A two-dimensional donor with Rashba coupling, in an in-plane Zeeman field

In effective atomic units, H = ½p² + ½(σ_xp_y − σ_yp_x) − ½σ_x − 1/r, with Pauli matrices σ. Enclose E, the second level with even parity under x → −x combined with σ_x, in the 2D continuum.

Bounds are rounded outwards (lower ones down, upper ones up). Gaps and percentages come from the printed numbers.

Without the attraction, H₀ has the lowest band ½p² − √((½p_y − 0.5)² + (½p_x)²). At its minimum the spin lies along the field, and the energy is E₀ = −0.5²/2 − 0.5 = −0.625. Below, a label (m, spin) stands for its normalized projection on the mirror sector, so that m = 0 with ↑ has the spinor (|↑⟩ + |↓⟩)/√2.

Giving 0.285p² to the attraction puts its second level in this sector, n = 3/2, at −(2/9)/0.57. Then the band of H₀ − 0.285p² starts at −0.5²/0.86 − 0.5 = −34/43. Together, E ≥ −1.1806.

To prove E ≥ ε, show that H − ε has at most one negative eigenvalue. For a share t of the kinetic energy, write H − ε = [t(p² + λ²)/2 − 1/r] + W. The bracket is diagonal in the Sturmians, which are Coulomb functions with the common exponent λ and ⟨1/r⟩ = 1. Its entries are tλn − 1, with n = radial nodes + |m| + ½, so only the first few are negative. If W ≥ 0, then W ≥ WP(PWP)⁻¹PW for any projector P (Aronszajn), and with P on a few Sturmians that leaves a finite matrix.

Now P takes all Sturmians with n ≤ N. The upper bound is Rayleigh–Ritz's in the same shells, with its own λ, and both are checked in interval arithmetic.
N | functions | λ | t | lower | upper | gap/binding | seconds, given λ
3/2 | 4 | 1 | 0.51 | −1.02 | −0.72 | 1.2 | 0.009
5/2 | 9 | 1 | 0.4 | −0.909 | −0.842 | 0.26 | 0.009
9/2 | 25 | 1 | 0.364 | −0.87898 | −0.8770 | 0.0078 | 0.01
13/2 | 49 | 1 | 0.36 | −0.878149 | −0.878102 | 1.9e-4 | 0.01
19/2 | 100 | 1 | 0.36 | −0.87813025 | −0.87813012 | 5.1e-7 | 0.02
The binding energy obeys 0.25313012 ≤ E₀ − E ≤ 0.25313025, and relative gaps use its lower end. The earlier lower bound falls short of the best upper one by 119% (shared kinetic energy).

Keeping only the lowest angular momenta, at N = 13/2 and the same λ, with t searched afresh:
max abs(m) | its weight in ψ at N = 19/2 (uncertified) | lower | upper
0 | 0.1077 | −1.22 | −0.72
1 | 0.5620 | −0.953 | −0.855
2 | 0.2750 | −0.900 | −0.8689
3 | 0.0492 | −0.8807 | −0.8761
4 | 0.0057 | −0.87837 | −0.87789

The best Ritz function's moments (uncertified) are ⟨1/r⟩ ≈ 0.490, ⟨r⟩ ≈ 3.00, ⟨σ_xp_y − σ_yp_x⟩ ≈ −0.626 and ⟨σ_x⟩ ≈ 0.953.

Other levels, bounded the same way:
sector | level | lower | upper | level − E ≥ | ≤
odd mirror parity | 1 | −1.80058 | −1.80057 | −0.92245 | −0.92243
even mirror parity | 1 | −2.71230 | −2.71229 | −1.83417 | −1.83415

Varying the Zeeman field:
Zeeman field | E₀ | binding at least | at most
0 | −0.125 | 0.38425 | 0.38426
0.25 | −0.375 | 0.27394 | 0.27395
0.5 | −0.625 | 0.25313 | 0.25314
1 | −1.125 | 0.24025 | 0.24026
2 | −2.125 | 0.23248 | 0.23249